Confining the equilibrium size of ¹Σ⁺ in two electrons on charges 1/3, 3/2, 1/3 and 1/3 (line)

Two electrons move in the continuum around fixed point charges: X(1), X(2), X(3) and X(4) lie on a line in that order, with spacing R. In atomic units Ĥ = h₁ + h₂ + 1/r₁₂ + C/R, with h = −∇²/2 − (1/3)/r_X(1) − (3/2)/r_X(2) − (1/3)/r_X(3) − (1/3)/r_X(4). Here C/R is the centres' exact repulsion, so C is (1/9)/1 + 2·(1/2)/1 + (1/9)/2 + (1/2)/2 + (1/9)/3 ≈ 1.454. The point group is C∞v, of whose rotations about the z axis only multiples of 45° are used to sort the states. E(R) is the lowest level in ¹Σ⁺ (totally symmetric). Where is its minimum, with the shape held fixed?

Bounds are rounded outwards (lower ones down, upper ones up), C is rounded down in the bound for small R, and each chord's constant term comes from its rounded slope. Gaps and the percentage come from the printed numbers, and the gaps are rounded up.

At each size, h is replaced by certified lower bounds on its levels, and 1/r₁₂ by the smaller (Q r₁₂ Q)⁻¹ on a set Q of orbital pairs. That is Bazley's lower bound on E, and it also gives a ρ below the next level. A normalized ψ of K correlated Gaussians gives the upper bound λ, with residual r = (Ĥ − λ)ψ. For a shift c that makes Ĥ + c positive, (Ĥ − E)(Ĥ − ρ)/(Ĥ + c) ≥ 0. This weighted form of Temple's inequality puts E within the gap μ(ρ + c)/(ρ − λ) of λ, for a certified μ ≥ ⟨r|(Ĥ + c)⁻¹|r⟩, rounded up far enough to cover the rounding of λ. An uncertified scan with a small basis locates the well and guides the choice of sizes. At R = 1.85, where ρ = −1.123 and c = 6.015:

K | λ | weighted gap
8 | −1.550 | 0.0166·4.892/0.427 ≤ 0.191
16 | −1.5565 | 0.00365·4.892/0.4335 ≤ 0.0412
32 | −1.55796 | 0.000638·4.892/0.43496 ≤ 0.00718
64 | −1.558205 | 7.55×10⁻⁵·4.892/0.435205 ≤ 0.000849
128 | −1.5582319 | 7.14×10⁻⁶·4.892/0.4352319 ≤ 0.0000803
256 | −1.55823431 | 7.12×10⁻⁷·4.892/0.43523431 ≤ 0.00000801

The well's lowest upper bound is U = −1.55823431, at R = 1.85. Other sizes, each with its own c, can do with fewer Gaussians where they lie well above that:

R | Bazley | ρ | K | λ | weighted gap | best lower bound L | seconds
0.5 | −0.7466 | 0.270 | 8 | −0.697 | 0.0204·6.163/0.967 ≤ 0.131 | −0.7466 | 7.9
1 | −1.4836 | −0.780 | 32 | −1.44862 | 0.000777·5.167/0.66862 ≤ 0.00601 | −1.45463 | 8.7
1.37 | −1.5727 | −1.000 | 64 | −1.538570 | 9.50×10⁻⁵·4.939/0.538570 ≤ 0.000872 | −1.539442 | 12
1.58 | −1.5880 | −1.068 | 128 | −1.5534738 | 7.67×10⁻⁶·4.812/0.4854738 ≤ 0.0000761 | −1.5535499 | 22
1.7 | −1.5921 | −1.096 | 128 | −1.5569354 | 7.72×10⁻⁶·4.849/0.4609354 ≤ 0.0000813 | −1.5570167 | 22
1.77 | −1.5886 | −1.108 | 256 | −1.55787998 | 7.47×10⁻⁷·4.871/0.44987998 ≤ 0.00000809 | −1.55788807 | 50
1.805 | −1.5889 | −1.115 | 256 | −1.55811921 | 6.90×10⁻⁷·4.88/0.44311921 ≤ 0.00000760 | −1.55812681 | 39
1.825 | −1.5890 | −1.119 | 256 | −1.55819547 | 7.66×10⁻⁷·4.885/0.43919547 ≤ 0.00000852 | −1.55820399 | 50
1.835 | −1.5890 | −1.120 | 256 | −1.55821830 | 7.50×10⁻⁷·4.888/0.43821830 ≤ 0.00000837 | −1.55822667 | 46
1.85 | −1.5891 | −1.123 | 256 | −1.55823431 | 7.12×10⁻⁷·4.892/0.43523431 ≤ 0.00000801 | −1.55824232 | 60
1.872 | −1.5890 | −1.127 | 256 | −1.55822020 | 7.62×10⁻⁷·4.897/0.43122020 ≤ 0.00000866 | −1.55822886 | 48
1.881 | −1.5892 | −1.128 | 256 | −1.55820222 | 7.61×10⁻⁷·4.9/0.43020222 ≤ 0.00000867 | −1.55821089 | 55
1.9 | −1.5890 | −1.131 | 256 | −1.55814221 | 7.14×10⁻⁷·4.904/0.42714221 ≤ 0.00000820 | −1.55815041 | 56
1.935 | −1.5887 | −1.136 | 256 | −1.55795861 | 8.13×10⁻⁷·4.713/0.42195861 ≤ 0.00000909 | −1.55796770 | 53
2 | −1.5881 | −1.145 | 128 | −1.5573961 | 6.58×10⁻⁶·4.729/0.4123961 ≤ 0.0000755 | −1.5574716 | 21
2.11 | −1.5872 | −1.159 | 128 | −1.5559371 | 5.94×10⁻⁶·4.753/0.3969371 ≤ 0.0000712 | −1.5560083 | 23
2.3 | −1.5840 | −1.176 | 64 | −1.552420 | 5.44×10⁻⁵·4.792/0.376420 ≤ 0.000693 | −1.553113 | 14
2.6 | −1.5783 | −1.197 | 64 | −1.545816 | 4.95×10⁻⁵·4.844/0.348816 ≤ 0.000688 | −1.546504 | 13
3.1 | −1.5690 | −1.218 | 64 | −1.534869 | 3.40×10⁻⁵·4.914/0.316869 ≤ 0.000528 | −1.535397 | 13
4 | −1.5551 | −1.233 | 32 | −1.51940 | 0.000220·5.004/0.28640 ≤ 0.00385 | −1.52325 | 11
5.5 | −1.5338 | −1.236 | 32 | −1.50424 | 0.000108·5.1/0.26824 ≤ 0.00206 | −1.50630 | 11
7.8 | −1.5252 | −1.246 | 32 | −1.49260 | 5.27×10⁻⁵·5.168/0.24660 ≤ 0.00111 | −1.49371 | 9.8

Scaling lengths by R turns R²Ĥ into a kinetic energy plus R times a fixed potential, so R²E is concave and lies above its chords. Between sizes a and b, R²(E − U) is therefore at least its own chord less |U|(R − a)(b − R). Give each size with L > U the reach w = R√((L − U)/|U|), rounded down. By Cauchy–Schwarz, E stays above U between two sizes whose reaches add up to more than the step between them:

R | L − U | w | w + next w, against the step
0.5 | 0.81163431 | 0.36 | 0.617 > 0.5
1 | 0.10360431 | 0.257 | 0.407 > 0.37
1.37 | 0.01879231 | 0.15 | 0.2366 > 0.21
1.58 | 0.00468441 | 0.0866 | 0.1341 > 0.12
1.7 | 0.00121761 | 0.0475 | 0.0738 > 0.07
1.77 | 0.00034624 | 0.0263 | 0.0412 > 0.035
1.805 | 0.00010750 | 0.0149 | 0.02295 > 0.02
1.825 | 0.00003032 | 0.00805 | 0.01211 > 0.01
1.835 | 0.00000764 | 0.00406 | —
1.85 | −0.00000801 | no reach | —
1.872 | 0.00000545 | 0.0035 | 0.01079 > 0.009
1.881 | 0.00002342 | 0.00729 | 0.02119 > 0.019
1.9 | 0.00008390 | 0.0139 | 0.0392 > 0.035
1.935 | 0.00026661 | 0.0253 | 0.0695 > 0.065
2 | 0.00076271 | 0.0442 | 0.1239 > 0.11
2.11 | 0.00222601 | 0.0797 | 0.2107 > 0.19
2.3 | 0.00512131 | 0.131 | 0.356 > 0.3
2.6 | 0.01173031 | 0.225 | 0.6 > 0.5
3.1 | 0.02283731 | 0.375 | 0.974 > 0.9
4 | 0.03498431 | 0.599 | 1.599 > 1.5
5.5 | 0.05193431 | 1 | 2.58 > 2.3
7.8 | 0.06452431 | 1.58 | —

For small R, uniting the centres and dropping the electrons' repulsion (1s², charge 5/2) gives E ≥ −6.25 + 1.4537/R, which is at least −1.41 up to R = 0.3. Its reach there is 0.0925, and 0.4525 > 0.2 joins it to R = 0.5. Over R ≤ 7.8, then, E is lowest between R = 1.835 and 1.872 (±1.0%), which proves a local minimum. The chords there, rounded down to R²E ≥ 5.29634242 − 5.74563609R and 5.39253831 − 5.79763387R, keep E above −1.5582610 and −1.5582903, so that minimum is in [−1.5582903, −1.55823431]. Reaching R = 7.8 from there costs at least 0.06452431. Bazley's bounds alone first exceed U at R = 1 and 4, going outwards.